Anticommuting sets for the transverse-field Ising model on a triangle with three tails

Each site has a spin ½ with Pauli matrices X, Y, Z, and a string is a product of these. Enclose the lowest eigenvalue E₀ of
  (a) H = Z₁Z₂ + Z₁Z₃ + 3Z₁Z₄ + Z₂Z₃ + 3Z₂Z₅ + 3Z₃Z₆ − 3X₁ − 3X₂ − 3X₃ − 3X₄ − 3X₅ − 3X₆
  (b) H = Z₁Z₂ + Z₁Z₃ + 3Z₁Z₄ + Z₂Z₃ + 3Z₂Z₅ + 3Z₃Z₆ − 4X₁ − 4X₂ − 4X₃ − 4X₄ − 4X₅ − 4X₆

Bounds are rounded outwards (lower ones down, upper ones up). Percentages come from the rounded numbers as printed.

(a) Giving each term its own lowest eigenvalue, E₀ ≥ −30. These terms anticommute:
  Z₁Z₂ with X₁, X₂
  Z₁Z₃ with X₁, X₃
  Z₁Z₄ with X₁, X₄
  Z₂Z₃ with X₂, X₃
  Z₂Z₅ with X₂, X₅
  Z₃Z₆ with X₃, X₆
A sum Σ aP of mutually anticommuting strings squares to Σ a², so it is at least −√(Σ a²). Splitting the terms into such groups,
  −3X₁ + Z₁Z₂ ≥ −√(9 + 1) = −√10
  −3X₂ + Z₂Z₃ ≥ −√(9 + 1) = −√10
  −3X₃ + Z₁Z₃ ≥ −√(9 + 1) = −√10
  −3X₄ + 3Z₁Z₄ ≥ −√(9 + 9) = −3√2
  −3X₅ + 3Z₂Z₅ ≥ −√(9 + 9) = −3√2
  −3X₆ + 3Z₃Z₆ ≥ −√(9 + 9) = −3√2
and E₀ ≥ −9√2 − 3√10 ≥ −22.2148.

Putting a = ⟨P⟩ gives Σ⟨P⟩² ≤ 1 on any such set. These inequalities can be added with weights, even where the sets overlap. The weighted sets
  1 × {Z₁Z₂, X₁}
  1 × {Z₁Z₃, X₃}
  1 × {Z₂Z₃, X₂}
  1 × {Z₁Z₄, X₁}
  2 × {Z₁Z₄, X₄}
  1 × {Z₂Z₅, X₂}
  2 × {Z₂Z₅, X₅}
  1 × {Z₃Z₆, X₃}
  2 × {Z₃Z₆, X₆}
add up to ⟨Z₁Z₂⟩² + ⟨Z₁Z₃⟩² + 3⟨Z₁Z₄⟩² + ⟨Z₂Z₃⟩² + 3⟨Z₂Z₅⟩² + 3⟨Z₃Z₆⟩² + 2⟨X₁⟩² + 2⟨X₂⟩² + 2⟨X₃⟩² + 2⟨X₄⟩² + 2⟨X₅⟩² + 2⟨X₆⟩² ≤ 12. By Cauchy–Schwarz, with each squared coupling divided by its coefficient in that sum,
  ⟨H⟩² ≤ 12·(1 + 1 + 9/3 + 1 + 9/3 + 9/3 + 9/2 + 9/2 + 9/2 + 9/2 + 9/2 + 9/2) = 468,
so E₀ ≥ −6√13 ≥ −21.6334.

For an upper bound, start from the state with X₁ = X₂ = X₃ = X₄ = X₅ = X₆ = 1. With c = cos θ and s = sin θ, U = exp(iθG/2) has U†PU = cP + i·sPG if P anticommutes with G. Apply U in turn for
  G = Y₂Z₅, c₁ = 15/17, s₁ = −8/17
  G = Z₃Y₆, c₂ = 15/17, s₂ = −8/17
  G = Z₁Y₄, c₃ = 15/17, s₃ = −8/17
Only products of the fixed strings have nonzero means in the starting state, so ⟨Z₁Z₂⟩ = ⟨Z₁Z₃⟩ = ⟨Z₂Z₃⟩ = 0, ⟨Z₁Z₄⟩ = s₃ = −8/17, ⟨Z₂Z₅⟩ = s₁ = −8/17, ⟨Z₃Z₆⟩ = s₂ = −8/17, ⟨X₁⟩ = ⟨X₄⟩ = c₃ = 15/17, ⟨X₂⟩ = ⟨X₅⟩ = c₁ = 15/17, ⟨X₃⟩ = ⟨X₆⟩ = c₂ = 15/17. This gives ⟨H⟩ = 3·(−8/17) + 3·(−8/17) + 3·(−8/17) − 3·(15/17) − 3·(15/17) − 3·(15/17) − 3·(15/17) − 3·(15/17) − 3·(15/17) = −342/17 ≤ −20.1176.

Hence −21.6334 ≤ E₀ ≤ −20.1176, a gap of 7.5% of the trial energy's depth below the spectrum's mean (at 0). Numerically (uncertified) E₀ ≈ −20.3762, so the lower bound has 83% of the slack. In the numerical ground state the sets have Σ⟨P⟩² ≈ 0.78, 0.78, 0.78, 0.96, 1.00, 0.96, 1.00, 0.96, 1.00. Equality in the bound would need, among other things, ⟨Z₁Z₂⟩ ≈ −0.55, ⟨Z₁Z₃⟩ ≈ −0.55 and ⟨Z₂Z₃⟩ ≈ −0.55, where that state has −0.15, −0.15 and −0.15.

(b) Term by term, E₀ ≥ −36. Grouping the terms,
  −4X₁ + Z₁Z₂ ≥ −√(16 + 1) = −√17
  −4X₂ + Z₂Z₃ ≥ −√(16 + 1) = −√17
  −4X₃ + Z₁Z₃ ≥ −√(16 + 1) = −√17
  −4X₄ + 3Z₁Z₄ ≥ −√(16 + 9) = −5
  −4X₅ + 3Z₂Z₅ ≥ −√(16 + 9) = −5
  −4X₆ + 3Z₃Z₆ ≥ −√(16 + 9) = −5
and E₀ ≥ −15 − 3√17 ≥ −27.3694.

The weighted sets
  1 × {Z₁Z₂, X₁}
  1 × {Z₁Z₃, X₃}
  1 × {Z₂Z₃, X₂}
  1 × {Z₁Z₄, X₁}
  2 × {Z₁Z₄, X₄}
  1 × {Z₂Z₅, X₂}
  2 × {Z₂Z₅, X₅}
  1 × {Z₃Z₆, X₃}
  2 × {Z₃Z₆, X₆}
add up to ⟨Z₁Z₂⟩² + ⟨Z₁Z₃⟩² + 3⟨Z₁Z₄⟩² + ⟨Z₂Z₃⟩² + 3⟨Z₂Z₅⟩² + 3⟨Z₃Z₆⟩² + 2⟨X₁⟩² + 2⟨X₂⟩² + 2⟨X₃⟩² + 2⟨X₄⟩² + 2⟨X₅⟩² + 2⟨X₆⟩² ≤ 12. By Cauchy–Schwarz,
  ⟨H⟩² ≤ 12·(1 + 1 + 9/3 + 1 + 9/3 + 9/3 + 16/2 + 16/2 + 16/2 + 16/2 + 16/2 + 16/2) = 720,
so E₀ ≥ −12√5 ≥ −26.8329.

For an upper bound, take these blocks side by side (unnormalized, with Z = 1 on ↑):
  2|↑↑⟩ + 3|↑↓⟩ + 3|↓↑⟩ + 2|↓↓⟩ on sites 1 and 4, with ⟨X₁⟩ = ⟨X₄⟩ = 12/13, ⟨Z₁⟩ = 0, ⟨Z₁Z₄⟩ = −5/13
  2|↑↑⟩ + 3|↑↓⟩ + 3|↓↑⟩ + 2|↓↓⟩ on sites 2 and 5, with ⟨X₂⟩ = ⟨X₅⟩ = 12/13, ⟨Z₂⟩ = 0, ⟨Z₂Z₅⟩ = −5/13
  2|↑↑⟩ + 3|↑↓⟩ + 3|↓↑⟩ + 2|↓↓⟩ on sites 3 and 6, with ⟨X₃⟩ = ⟨X₆⟩ = 12/13, ⟨Z₃⟩ = 0, ⟨Z₃Z₆⟩ = −5/13
A term's mean is the product of its parts' means in the blocks. This gives ⟨H⟩ = 3·(−5/13) + 3·(−5/13) + 3·(−5/13) − 4·(12/13) − 4·(12/13) − 4·(12/13) − 4·(12/13) − 4·(12/13) − 4·(12/13) = −333/13 ≤ −25.6153.

Hence −26.8329 ≤ E₀ ≤ −25.6153, a gap of 4.8% of the trial energy's depth below the spectrum's mean (at 0). Numerically E₀ ≈ −25.8166, so the lower bound has 83% of the slack. In the ground state the sets have Σ⟨P⟩² ≈ 0.86, 0.86, 0.86, 0.98, 1.00, 0.98, 1.00, 0.98, 1.00. Equality in the bound would need, among other things, ⟨Z₁Z₂⟩ ≈ −0.45, ⟨Z₁Z₃⟩ ≈ −0.45 and ⟨Z₂Z₃⟩ ≈ −0.45, where that state has −0.11, −0.11 and −0.11.